Three-index inequalities that P, Q and G leave violated

Example 1: LiS at 2.50 Å (doublet), in 6-31G

LiS, with its nuclei 2.50 Å apart along z. We keep 7 electrons in 16 localized ROHF/6-31G orbitals of the doublet, and freeze 12 core electrons. Filled in Hartree–Fock: 1 = σ(Li–S), 2 = sp(S), 3 = px(S). Half filled: 4 = py(S). Empty: 5 = sp(Li), 6 = py(Li), 7 = px(Li), 8 = σ*(Li–S). Outer (empty, and beyond the valence shells): 9–12 = s, px, py, pz on Li; 13–16 = s, px, py, pz on S.

H is the Hamiltonian in these orbitals, defined by its integrals rounded to doubles, and E₀ is its lowest doublet energy, in this finite basis and not the continuum. Energies are in millihartree, measured from the Hartree–Fock energy, rounded to −404.96028 hartree. Hartree–Fock means the solution that our iterations reach, which need not be the lowest. Bounds are proved, rounding errors included, and other numbers are only computed. The bounds are rounded outwards, and the windows between them come from the printed numbers. A solve can stop short of its optimum, usually by under 0.1 millihartree, so two solves of the same program can differ slightly.

A lower bound L comes from a semidefinite program that writes H − L as a sum of squares, plus terms that vanish at this electron number and spin. The P, Q and G conditions supply the squares O†O in which O is a sum of terms a_p a_q (P), of terms a†_p a†_q (Q), or of terms a†_p a_q and a constant (G). The T2′ condition supplies (C + u)†(C + u) + (C + v)(C + v)†, whose three-body parts cancel. Here C is a sum of cubic terms a†_p a_q a_r, and u and v are sums of single annihilators. The T1 condition supplies C†C + CC† with C a sum of terms a_p a_q a_r. We take the state with S_z = S, and call cubic terms doublet or quartet as they change S_z by ½ or 3/2. The quartet part of T2′ has no u or v, so it is plain T2. The dual program minimizes the energy over one- and two-electron density matrices that give the vanishing terms a zero mean and no allowed square a negative one. No real state need have these relaxed density matrices. A square's mean is a quadratic form in its coefficients, so each condition says that this form's matrix has no negative eigenvalue. To write it, we normal-order the terms with respect to Hartree–Fock, and count distinct products of spin-orbital operators as orthonormal.

An upper bound comes from a trial state, for which we try two or more choices of orbitals and starting point, suggested by a rough solve with the whole T2′ doublet, and keep the most promising. Apart from the bound, we compute the state's second-order perturbation correction, from a random sample of its terms if there are too many to sum.

A selected-CI trial state of about 20,000 determinants in natural orbitals gives E₀ ≤ −46.71, and second-order perturbation theory would lower its energy by less than 0.01. P, Q and G give E₀ ≥ −57.86, so the window between the bounds is 11.15 wide.

We show by hand that no state has the relaxed density matrices of P, Q and G. Any C that is cubic in creators and annihilators has {C†, C} = C†C + CC† ≥ 0, and this anticommutator is at most a two-electron operator. To find short C that violate it, we take the terms that weigh most in the lowest eigenvectors of the T1 and T2 matrices, up to 900 for each spin and symmetry, and run a beam search over sums of up to four of them. Here are a few, picked for both violation and variety, with their coefficients rounded to integers. Spin orbitals are written as an orbital's number and a spin, n is a†a, and means are in thousandths. Everything is real, so ⟨{B†, A}⟩ = ⟨{A†, B}⟩.

Inequality 1 is of type T1, on 1 = σ(Li–S), 3 = px(S) and 4 = py(S).
Let C = a4↓ a3↓ a1↓.
{C†, C} = 1 − n1↓ − n3↓ − n4↓ + n1↓ n3↓ + n1↓ n4↓ + n3↓ n4↓
operator | trial state | relaxed
n1↓ | 983.19 | 978.24
n3↓ | 983.85 | 498.03
n4↓ | 5.00 | 486.11
n1↓ n3↓ | 968.15 | 486.20
n1↓ n4↓ | 2.75 | 474.25
n3↓ n4↓ | 3.46 | 1.33
At the relaxed density matrices:
⟨{C†, C}⟩ = 1000 − 978.24 − 498.03 − 486.11 + 486.20 + 474.25 + 1.33 = −0.60
That is negative, where the trial state gives 2.32. Imposing T1 on this triple of orbitals, with every choice of spins, raises the lower bound by less than 0.01.

Inequality 2 is of type T1, on 2 = sp(S), 3 = px(S) and 4 = py(S).
Let C = a4↓ a3↓ a2↓.
{C†, C} = 1 − n2↓ − n3↓ − n4↓ + n2↓ n3↓ + n2↓ n4↓ + n3↓ n4↓
operator | trial state | relaxed
n2↓ | 987.89 | 982.75
n3↓ | 983.85 | 498.03
n4↓ | 5.00 | 486.11
n2↓ n3↓ | 972.77 | 488.64
n2↓ n4↓ | 3.50 | 476.65
n3↓ n4↓ | 3.46 | 1.33
At the relaxed density matrices:
⟨{C†, C}⟩ = 1000 − 982.75 − 498.03 − 486.11 + 488.64 + 476.65 + 1.33 = −0.27
That is negative, where the trial state gives 2.99. Imposing T1 on this triple of orbitals, with every choice of spins, raises the lower bound by less than 0.01.

Inequality 3 is of type T2, on 1 = σ(Li–S) and 2 = sp(S).
Let A = a†2↓ a2↑ a1↑ and B = a†1↓ a2↑ a1↑.
{A†, A} = n2↓ + n1↑ n2↑ − n1↑ n2↓ − n2↑ n2↓
{B†, B} = n1↓ + n1↑ n2↑ − n1↑ n1↓ − n1↓ n2↑
{A†, B} = a†1↓ a2↓ − n1↑ a†1↓ a2↓ − n2↑ a†1↓ a2↓
operator | trial state | relaxed
n2↓ | 987.89 | 982.75
n1↑ n2↑ | 979.39 | 974.58
n1↑ n2↓ | 977.83 | 972.83
n2↑ n2↓ | 982.62 | 977.95
a†1↓ a2↓ | 7.12 | 9.86
n1↑ a†1↓ a2↓ | 5.26 | 8.26
n2↑ a†1↓ a2↓ | 6.24 | 9.81
n1↓ | 983.19 | 978.24
n1↑ n1↓ | 977.27 | 972.58
n1↓ n2↑ | 975.73 | 971.28
At the relaxed density matrices:
⟨{A†, A}⟩ = 982.75 + 974.58 − 972.83 − 977.95 = 6.55
⟨{B†, B}⟩ = 978.24 + 974.58 − 972.58 − 971.28 = 8.96
⟨{A†, B}⟩ = 9.86 − 8.26 − 9.81 = −8.21
Take C = 4A + 3B. Then ⟨{C†, C}⟩ = 16·6.55 + 9·8.96 − 24·8.21 = −11.60.
That is negative, where the trial state gives 90.38. Imposing T2′ on these triples of orbitals, with every choice of spins and any u and v, raises the lower bound by less than 0.01.

Inequality 4 is of type T2, on 3 = px(S), 4 = py(S), 6 = py(Li), 7 = px(Li), 14 = outer px(S) and 15 = outer py(S).
Let A = a†7↑ a15↑ a4↑, B = a†14↑ a6↑ a4↑ and D = a†3↓ a4↓ a15↑.
{A†, A} = n7↑ − n4↑ n7↑ + n4↑ n15↑ − n7↑ n15↑
{B†, B} = n14↑ + n4↑ n6↑ − n4↑ n14↑ − n6↑ n14↑
{D†, D} = n3↓ − n3↓ n15↑ + n4↓ n15↑ − n3↓ n4↓
{A†, B} = a†14↑ a†15↑ a7↑ a6↑
{A†, D} = −a†4↑ a†3↓ a4↓ a7↑
{B†, D} = 0
operator | trial state | relaxed
n7↑ | 6.06 | 6.41
n4↑ n7↑ | 4.33 | 4.90
n4↑ n15↑ | 0.83 | 0.33
n7↑ n15↑ | 0.20 | 1.06
a†14↑ a†15↑ a7↑ a6↑ | −0.29 | −0.71
a†4↑ a†3↓ a4↓ a7↑ | 34.10 | 21.14
n14↑ | 6.06 | 7.40
n4↑ n6↑ | 0.67 | 1.01
n4↑ n14↑ | 5.28 | 5.92
n6↑ n14↑ | 0.13 | 1.07
n3↓ | 983.85 | 498.03
n3↓ n15↑ | 3.98 | 3.75
n4↓ n15↑ | 0.61 | 2.73
n3↓ n4↓ | 3.46 | 1.33
At the relaxed density matrices:
⟨{A†, A}⟩ = 6.41 − 4.90 + 0.33 − 1.06 = 0.78
⟨{B†, B}⟩ = 7.40 + 1.01 − 5.92 − 1.07 = 1.42
⟨{D†, D}⟩ = 498.03 − 3.75 + 2.73 − 1.33 = 495.68
⟨{A†, B}⟩ = −0.71
⟨{A†, D}⟩ = −21.14
Take C = 20A + 8B + D. Then ⟨{C†, C}⟩ = 400·0.78 + 64·1.42 + 495.68 − 320·0.71 − 40·21.14 = −174.24.
That is negative, where the trial state gives 548.70. Imposing T2′ on these triples of orbitals, with every choice of spins and any u and v, raises the lower bound by less than 0.01.

Inequality 5 is of type T2, on 1 = σ(Li–S), 3 = px(S), 4 = py(S), 8 = σ*(Li–S) and 16 = outer pz(S).
Let A = a†8↓ a4↓ a3↓, B = a†16↓ a4↓ a3↓, D = a†1↑ a4↑ a3↓ and F = a†1↑ a3↑ a4↓.
{A†, A} = n8↓ + n3↓ n4↓ − n3↓ n8↓ − n4↓ n8↓
{B†, B} = n16↓ + n3↓ n4↓ − n3↓ n16↓ − n4↓ n16↓
{D†, D} = n1↑ − n1↑ n4↑ − n1↑ n3↓ + n3↓ n4↑
{F†, F} = n1↑ − n1↑ n3↑ − n1↑ n4↓ + n3↑ n4↓
{A†, B} = a†16↓ a8↓ − n3↓ a†16↓ a8↓ − n4↓ a†16↓ a8↓
{A†, D} = a†1↑ a†4↓ a8↓ a4↑
{A†, F} = −a†1↑ a†3↓ a8↓ a3↑
{B†, D} = a†1↑ a†4↓ a16↓ a4↑
{B†, F} = −a†1↑ a†3↓ a16↓ a3↑
{D†, F} = a†4↑ a†3↓ a4↓ a3↑
operator | trial state | relaxed
n8↓ | 10.97 | 13.41
n3↓ n4↓ | 3.46 | 1.33
n3↓ n8↓ | 9.56 | 7.01
n4↓ n8↓ | 0.03 | 6.97
a†16↓ a8↓ | −3.99 | −4.17
n3↓ a†16↓ a8↓ | −3.51 | −2.38
n4↓ a†16↓ a8↓ | −0.01 | −2.33
a†1↑ a†4↓ a8↓ a4↑ | 2.77 | 2.64
a†1↑ a†3↓ a8↓ a3↑ | 0.16 | 1.77
n16↓ | 4.56 | 5.62
n3↓ n16↓ | 4.02 | 3.20
n4↓ n16↓ | 0.01 | 3.15
a†1↑ a†4↓ a16↓ a4↑ | −1.17 | −0.86
a†1↑ a†3↓ a16↓ a3↑ | 0.02 | −0.66
n1↑ | 988.25 | 984.26
n1↑ n4↑ | 977.74 | 971.97
n1↑ n3↓ | 974.75 | 490.87
n3↓ n4↑ | 975.78 | 491.95
a†4↑ a†3↓ a4↓ a3↑ | −0.63 | −0.66
n1↑ n3↑ | 977.94 | 973.11
n1↑ n4↓ | 4.66 | 478.94
n3↑ n4↓ | 4.81 | 479.37
At the relaxed density matrices:
⟨{A†, A}⟩ = 13.41 + 1.33 − 7.01 − 6.97 = 0.76
⟨{B†, B}⟩ = 5.62 + 1.33 − 3.20 − 3.15 = 0.60
⟨{D†, D}⟩ = 984.26 − 971.97 − 490.87 + 491.95 = 13.37
⟨{F†, F}⟩ = 984.26 − 973.11 − 478.94 + 479.37 = 11.58
⟨{A†, B}⟩ = −4.17 + 2.38 + 2.33 = 0.54
⟨{A†, D}⟩ = 2.64
⟨{A†, F}⟩ = −1.77
⟨{B†, D}⟩ = −0.86
⟨{B†, F}⟩ = 0.66
⟨{D†, F}⟩ = −0.66
Take C = 4A − 3B − D + F. Then ⟨{C†, C}⟩ = 16·0.76 + 9·0.60 + 13.37 + 11.58 − 24·0.54 − 8·2.64 − 8·1.77 − 6·0.86 − 6·0.66 + 2·0.66 = −13.53.
That is negative, where the trial state gives 117.55. Imposing T2′ on these triples of orbitals, with every choice of spins and any u and v, raises the lower bound by less than 0.01.

Inequality 6 is of type T2, on 1 = σ(Li–S), 3 = px(S), 4 = py(S), 5 = sp(Li), 8 = σ*(Li–S) and 15 = outer py(S).
Let A = a†5↑ a4↓ a3↓, B = a†8↑ a4↓ a3↓, D = a†5↑ a15↓ a3↓ and F = a†1↑ a4↓ a3↓.
{A†, A} = n5↑ − n3↓ n5↑ − n4↓ n5↑ + n3↓ n4↓
{B†, B} = n8↑ − n3↓ n8↑ − n4↓ n8↑ + n3↓ n4↓
{D†, D} = n5↑ − n3↓ n5↑ − n5↑ n15↓ + n3↓ n15↓
{F†, F} = n1↑ − n1↑ n3↓ − n1↑ n4↓ + n3↓ n4↓
{A†, B} = a†8↑ a5↑ − n3↓ a†8↑ a5↑ − n4↓ a†8↑ a5↑
{A†, D} = −n5↑ a†4↓ a15↓ + n3↓ a†4↓ a15↓
{A†, F} = a†1↑ a5↑ − n3↓ a†1↑ a5↑ − n4↓ a†1↑ a5↑
{B†, D} = −a†5↑ a†4↓ a15↓ a8↑
{B†, F} = a†1↑ a8↑ − n3↓ a†1↑ a8↑ − n4↓ a†1↑ a8↑
{D†, F} = −a†1↑ a†15↓ a4↓ a5↑
operator | trial state | relaxed
n5↑ | 2.32 | 3.07
n3↓ n5↑ | 2.03 | 1.83
n4↓ n5↑ | 0.81 | 1.89
n3↓ n4↓ | 3.46 | 1.33
a†8↑ a5↑ | 3.40 | 3.67
n3↓ a†8↑ a5↑ | 2.89 | 2.14
n4↓ a†8↑ a5↑ | 0.82 | 2.19
n5↑ a†4↓ a15↓ | −0.08 | −0.26
n3↓ a†4↓ a15↓ | −0.89 | −1.54
a†1↑ a5↑ | 9.10 | 10.28
n3↓ a†1↑ a5↑ | 9.70 | 5.69
n4↓ a†1↑ a5↑ | 0.05 | 5.95
n8↑ | 10.02 | 12.23
n3↓ n8↑ | 7.87 | 5.76
n4↓ n8↑ | 1.04 | 5.81
a†5↑ a†4↓ a15↓ a8↑ | −0.12 | −0.20
a†1↑ a8↑ | −2.27 | −3.49
n3↓ a†1↑ a8↑ | −0.18 | −0.53
n4↓ a†1↑ a8↑ | −0.19 | 0.65
n5↑ n15↓ | 0.01 | 0.16
n3↓ n15↓ | 0.50 | 2.14
a†1↑ a†15↓ a4↓ a5↑ | −0.02 | 0.60
n1↑ | 988.25 | 984.26
n1↑ n3↓ | 974.75 | 490.87
n1↑ n4↓ | 4.66 | 478.94
At the relaxed density matrices:
⟨{A†, A}⟩ = 3.07 − 1.83 − 1.89 + 1.33 = 0.68
⟨{B†, B}⟩ = 12.23 − 5.76 − 5.81 + 1.33 = 1.99
⟨{D†, D}⟩ = 3.07 − 1.83 − 0.16 + 2.14 = 3.22
⟨{F†, F}⟩ = 984.26 − 490.87 − 478.94 + 1.33 = 15.78
⟨{A†, B}⟩ = 3.67 − 2.14 − 2.19 = −0.66
⟨{A†, D}⟩ = 0.26 − 1.54 = −1.28
⟨{A†, F}⟩ = 10.28 − 5.69 − 5.95 = −1.36
⟨{B†, D}⟩ = 0.20
⟨{B†, F}⟩ = −3.49 + 0.53 − 0.65 = −3.61
⟨{D†, F}⟩ = −0.60
Take C = 4A + 2B + D + F. Then ⟨{C†, C}⟩ = 16·0.68 + 4·1.99 + 3.22 + 15.78 − 16·0.66 − 8·1.28 − 8·1.36 + 4·0.20 − 4·3.61 − 2·0.60 = −8.68.
That is negative, where the trial state gives 54.68. Imposing T2′ on these triples of orbitals, with every choice of spins and any u and v, raises the lower bound by less than 0.01.

Now we try longer operators. For each condition below we find the lowest eigenvector of its whole matrix at the relaxed density matrices of P, Q and G. We rank its cubic terms by their squared coefficient times their diagonal element's height above that eigenvalue. We take the highest, with every choice of spins on the same orbitals, and impose the condition on those alone, with any u and v for T2′. The eigenvalues are those of that smaller matrix, in thousandths. A negative eigenvalue is a violation, and any above −0.05 is shown as 0.

T2′ doublet:
cubic terms | lowest eigenvalue | fifth | E₀ ≥ | gain
60 | −0.8 | 0 | −57.86 | 0.00
126 | −6.9 | 0 | −56.95 | 0.91
374 | −10.9 | −1.0 | −55.42 | 2.44
1006 | −12.6 | −4.4 | −52.33 | 5.53
12032 (all) | −13.0 | −7.7 | −47.09 | 10.77

Example 2: AlS at 2.85 Å (doublet), in 6-31G

The definitions and methods carry over from above, with every symbol now referring to this example.

AlS, with its nuclei 2.85 Å apart along z. We keep 9 electrons in 16 localized ROHF/6-31G orbitals of the doublet, and freeze 20 core electrons. Filled in Hartree–Fock: 1 = s(Al), 2 = s(S), 3 = px(S), 4 = py(S). Half filled: 5 = σ(Al–S). Empty: 6 = px(Al), 7 = py(Al), 8 = σ*(Al–S). Outer (empty, and beyond the valence shells): 9–12 = s, px, py, pz on Al; 13–16 = s, px, py, pz on S.

Energies are in millihartree, measured from the Hartree–Fock energy, rounded to −639.34700 hartree.

A selected-CI trial state of about 200,000 determinants in localized orbitals gives E₀ ≤ −112.9, and second-order perturbation theory would lower its energy by less than 0.01. P, Q and G give E₀ ≥ −141.5, so the window between the bounds is 28.6 wide.

Inequality 1 is of type T1, on 3 = px(S), 4 = py(S) and 5 = σ(Al–S).
Let C = a5↓ a4↓ a3↓.
{C†, C} = 1 − n3↓ − n4↓ − n5↓ + n3↓ n4↓ + n3↓ n5↓ + n4↓ n5↓
operator | trial state | relaxed
n3↓ | 9.1 | 520.6
n4↓ | 977.5 | 520.7
n5↓ | 958.7 | 875.7
n3↓ n4↓ | 6.2 | 67.1
n3↓ n5↓ | 5.3 | 423.2
n4↓ n5↓ | 940.0 | 423.3
At the relaxed density matrices:
⟨{C†, C}⟩ = 1000 − 520.6 − 520.7 − 875.7 + 67.1 + 423.2 + 423.3 = −3.4
That is negative, where the trial state gives 6.2. Imposing T1 on this triple of orbitals, with every choice of spins, raises the lower bound by less than 0.01.

Inequality 2 is of type T2, on 4 = py(S), 6 = px(Al) and 7 = py(Al).
Let A = a†6↑ a7↓ a4↓ and B = a†7↑ a6↓ a4↓.
{A†, A} = n6↑ − n4↓ n6↑ − n6↑ n7↓ + n4↓ n7↓
{B†, B} = n7↑ − n4↓ n7↑ − n6↓ n7↑ + n4↓ n6↓
{A†, B} = −a†7↑ a†7↓ a6↓ a6↑
operator | trial state | relaxed
n6↑ | 28.9 | 50.9
n4↓ n6↑ | 27.2 | 41.9
n6↑ n7↓ | 1.3 | 7.0
n4↓ n7↓ | 17.8 | 2.0
a†7↑ a†7↓ a6↓ a6↑ | 17.1 | 23.6
n7↑ | 27.8 | 50.9
n4↓ n7↑ | 22.7 | 16.4
n6↓ n7↑ | 0.3 | 7.0
n4↓ n6↓ | 19.3 | 27.4
At the relaxed density matrices:
⟨{A†, A}⟩ = 50.9 − 41.9 − 7.0 + 2.0 = 4.0
⟨{B†, B}⟩ = 50.9 − 16.4 − 7.0 + 27.4 = 54.9
⟨{A†, B}⟩ = −23.6
Take C = 2A + B. Then ⟨{C†, C}⟩ = 4·4.0 + 54.9 − 4·23.6 = −23.5.
That is negative, where the trial state gives 28.5. Imposing T2′ on these triples of orbitals, with every choice of spins and any u and v, raises the lower bound by less than 0.01.

Inequality 3 is of type T1, on 3 = px(S), 6 = px(Al) and 14 = outer px(S).
Let A = a6↑ a3↑ a3↓ and B = a14↑ a3↑ a3↓.
{A†, A} = 1 − n3↑ − n6↑ − n3↓ + n3↑ n6↑ + n3↑ n3↓ + n3↓ n6↑
{B†, B} = 1 − n3↑ − n14↑ − n3↓ + n3↑ n14↑ + n3↑ n3↓ + n3↓ n14↑
{A†, B} = −a†6↑ a14↑ + n3↑ a†6↑ a14↑ + n3↓ a†6↑ a14↑
operator | trial state | relaxed
n3↑ | 978.7 | 965.4
n6↑ | 28.9 | 50.9
n3↓ | 9.1 | 520.6
n3↑ n6↑ | 20.7 | 24.4
n3↑ n3↓ | 2.5 | 497.5
n3↓ n6↑ | 1.7 | 16.4
a†6↑ a14↑ | 4.7 | 5.8
n3↑ a†6↑ a14↑ | −0.6 | −1.0
n3↓ a†6↑ a14↑ | 0.4 | 0.9
n14↑ | 6.9 | 9.1
n3↑ n14↑ | 1.0 | 0.4
n3↓ n14↑ | 0.7 | 3.6
At the relaxed density matrices:
⟨{A†, A}⟩ = 1000 − 965.4 − 50.9 − 520.6 + 24.4 + 497.5 + 16.4 = 1.4
⟨{B†, B}⟩ = 1000 − 965.4 − 9.1 − 520.6 + 0.4 + 497.5 + 3.6 = 6.4
⟨{A†, B}⟩ = −5.8 − 1.0 + 0.9 = −5.9
Take C = 2A + B. Then ⟨{C†, C}⟩ = 4·1.4 + 6.4 − 4·5.9 = −11.6.
That is negative, where the trial state gives 22.7. Imposing T1 on these triples of orbitals, with every choice of spins, raises the lower bound by less than 0.01.

Inequality 4 is of type T2, on 3 = px(S), 6 = px(Al) and 7 = py(Al).
Let A = a†7↑ a6↓ a3↓, B = a†6↑ a7↓ a3↓ and D = a†3↑ a7↓ a3↓.
{A†, A} = n7↑ − n3↓ n7↑ − n6↓ n7↑ + n3↓ n6↓
{B†, B} = n6↑ − n3↓ n6↑ − n6↑ n7↓ + n3↓ n7↓
{D†, D} = n3↑ − n3↑ n3↓ − n3↑ n7↓ + n3↓ n7↓
{A†, B} = −a†6↑ a†6↓ a7↓ a7↑
{A†, D} = −a†3↑ a†6↓ a7↓ a7↑
{B†, D} = a†3↑ a6↑ − n3↓ a†3↑ a6↑ − n7↓ a†3↑ a6↑
operator | trial state | relaxed
n7↑ | 27.81 | 50.92
n3↓ n7↑ | 2.62 | 41.89
n6↓ n7↑ | 0.32 | 6.96
n3↓ n6↓ | 0.36 | 2.03
a†6↑ a†6↓ a7↓ a7↑ | 17.07 | 23.64
a†3↑ a†6↓ a7↓ a7↑ | 0.92 | 2.39
n6↑ | 28.94 | 50.92
n3↓ n6↑ | 1.74 | 16.41
n6↑ n7↓ | 1.27 | 6.96
n3↓ n7↓ | 0.16 | 27.42
a†3↑ a6↑ | −66.64 | −14.34
n3↓ a†3↑ a6↑ | 0.01 | 33.18
n7↓ a†3↑ a6↑ | −3.67 | −8.06
n3↑ | 978.67 | 965.38
n3↑ n3↓ | 2.55 | 497.48
n3↑ n7↓ | 28.28 | 39.71
At the relaxed density matrices:
⟨{A†, A}⟩ = 50.92 − 41.89 − 6.96 + 2.03 = 4.10
⟨{B†, B}⟩ = 50.92 − 16.41 − 6.96 + 27.42 = 54.97
⟨{D†, D}⟩ = 965.38 − 497.48 − 39.71 + 27.42 = 455.61
⟨{A†, B}⟩ = −23.64
⟨{A†, D}⟩ = −2.39
⟨{B†, D}⟩ = −14.34 − 33.18 + 8.06 = −39.46
Take C = 15A + 6B + D. Then ⟨{C†, C}⟩ = 225·4.10 + 36·54.97 + 455.61 − 180·23.64 − 30·2.39 − 12·39.46 = −1443.39.
That is negative, where the trial state gives 3708.03. Imposing T2′ on these triples of orbitals, with every choice of spins and any u and v, raises the lower bound by less than 0.01.

Inequality 5 is of type T2, on 2 = s(S), 3 = px(S), 5 = σ(Al–S), 8 = σ*(Al–S), 13 = outer s(S) and 14 = outer px(S).
Let A = a†2↑ a8↑ a2↓, B = a†3↑ a14↑ a2↓ and D = a†2↑ a5↑ a13↓.
{A†, A} = n2↑ − n2↑ n8↑ − n2↑ n2↓ + n2↓ n8↑
{B†, B} = n3↑ − n3↑ n14↑ − n2↓ n3↑ + n2↓ n14↑
{D†, D} = n2↑ − n2↑ n5↑ − n2↑ n13↓ + n5↑ n13↓
{A†, B} = −a†3↑ a†8↑ a14↑ a2↑
{A†, D} = a†8↑ a†2↓ a13↓ a5↑
{B†, D} = 0
operator | trial state | relaxed
n2↑ | 993.78 | 989.08
n2↑ n8↑ | 30.65 | 39.04
n2↑ n2↓ | 988.26 | 986.70
n2↓ n8↑ | 30.62 | 37.06
a†3↑ a†8↑ a14↑ a2↑ | −2.14 | −3.17
a†8↑ a†2↓ a13↓ a5↑ | 3.64 | 4.64
n3↑ | 978.67 | 965.38
n3↑ n14↑ | 1.04 | 0.43
n2↓ n3↑ | 972.37 | 959.86
n2↓ n14↑ | 5.16 | 4.26
n2↑ n5↑ | 965.99 | 951.84
n2↑ n13↓ | 4.03 | 4.12
n5↑ n13↓ | 3.66 | 4.65
At the relaxed density matrices:
⟨{A†, A}⟩ = 989.08 − 39.04 − 986.70 + 37.06 = 0.40
⟨{B†, B}⟩ = 965.38 − 0.43 − 959.86 + 4.26 = 9.35
⟨{D†, D}⟩ = 989.08 − 951.84 − 4.12 + 4.65 = 37.77
⟨{A†, B}⟩ = 3.17
⟨{A†, D}⟩ = 4.64
Take C = 6A − 2B − D. Then ⟨{C†, C}⟩ = 36·0.40 + 4·9.35 + 37.77 − 24·3.17 − 12·4.64 = −42.19.
That is negative, where the trial state gives 171.70. Imposing T2′ on these triples of orbitals, with every choice of spins and any u and v, raises the lower bound by less than 0.01.

Inequality 6 is of type T1, on 4 = py(S), 7 = py(Al) and 15 = outer py(S).
Let A = a7↑ a4↑ a4↓, B = a15↑ a4↑ a4↓ and D = a15↑ a4↑ a7↓.
{A†, A} = 1 − n4↑ − n7↑ − n4↓ + n4↑ n7↑ + n4↑ n4↓ + n4↓ n7↑
{B†, B} = 1 − n4↑ − n15↑ − n4↓ + n4↑ n15↑ + n4↑ n4↓ + n4↓ n15↑
{D†, D} = 1 − n4↑ − n15↑ − n7↓ + n4↑ n15↑ + n4↑ n7↓ + n7↓ n15↑
{A†, B} = −a†7↑ a15↑ + n4↑ a†7↑ a15↑ + n4↓ a†7↑ a15↑
{A†, D} = a†7↑ a†4↓ a7↓ a15↑
{B†, D} = −a†4↓ a7↓ + n4↑ a†4↓ a7↓ + n15↑ a†4↓ a7↓
operator | trial state | relaxed
n4↑ | 985.3 | 965.4
n7↑ | 27.8 | 50.9
n4↓ | 977.5 | 520.7
n4↑ n7↑ | 20.4 | 24.4
n4↑ n4↓ | 968.4 | 497.6
n4↓ n7↑ | 22.7 | 16.4
a†7↑ a15↑ | 4.6 | 5.8
n4↑ a†7↑ a15↑ | −0.3 | −1.0
n4↓ a†7↑ a15↑ | 1.9 | 0.9
a†7↑ a†4↓ a7↓ a15↑ | −0.2 | 0.4
n15↑ | 6.8 | 9.1
n4↑ n15↑ | 0.9 | 0.4
n4↓ n15↑ | 3.8 | 3.6
a†4↓ a7↓ | 40.4 | 58.9
n4↑ a†4↓ a7↓ | 41.5 | 65.4
n15↑ a†4↓ a7↓ | 0.2 | 0.1
n7↓ | 29.9 | 44.8
n4↑ n7↓ | 27.3 | 36.7
n7↓ n15↑ | 0.9 | 2.4
At the relaxed density matrices:
⟨{A†, A}⟩ = 1000 − 965.4 − 50.9 − 520.7 + 24.4 + 497.6 + 16.4 = 1.4
⟨{B†, B}⟩ = 1000 − 965.4 − 9.1 − 520.7 + 0.4 + 497.6 + 3.6 = 6.4
⟨{D†, D}⟩ = 1000 − 965.4 − 9.1 − 44.8 + 0.4 + 36.7 + 2.4 = 20.2
⟨{A†, B}⟩ = −5.8 − 1.0 + 0.9 = −5.9
⟨{A†, D}⟩ = 0.4
⟨{B†, D}⟩ = −58.9 + 65.4 + 0.1 = 6.6
Take C = 3A + 2B − D. Then ⟨{C†, C}⟩ = 9·1.4 + 4·6.4 + 20.2 − 12·5.9 − 6·0.4 − 4·6.6 = −41.2.
That is negative, where the trial state gives 169.2. Imposing T1 on these triples of orbitals, with every choice of spins, raises the lower bound by 0.02.

Now we try longer operators.

T1 quartet:
cubic terms | lowest eigenvalue | fifth | E₀ ≥ | gain
20 | −17.9 | 0 | −141.3 | 0.2
60 | −19.2 | 0 | −141.2 | 0.3
1120 (all) | −19.4 | −2.7 | −141.0 | 0.5

T2′ doublet:
cubic terms | lowest eigenvalue | fifth | E₀ ≥ | gain
32 | −22.7 | 0 | −140.8 | 0.7
112 | −36.9 | −2.7 | −139.0 | 2.5
380 | −47.9 | −14.8 | −136.4 | 5.1
1064 | −53.0 | −29.1 | −131.0 | 10.5
12032 (all) | −54.2 | −38.5 | −115.0 | 26.5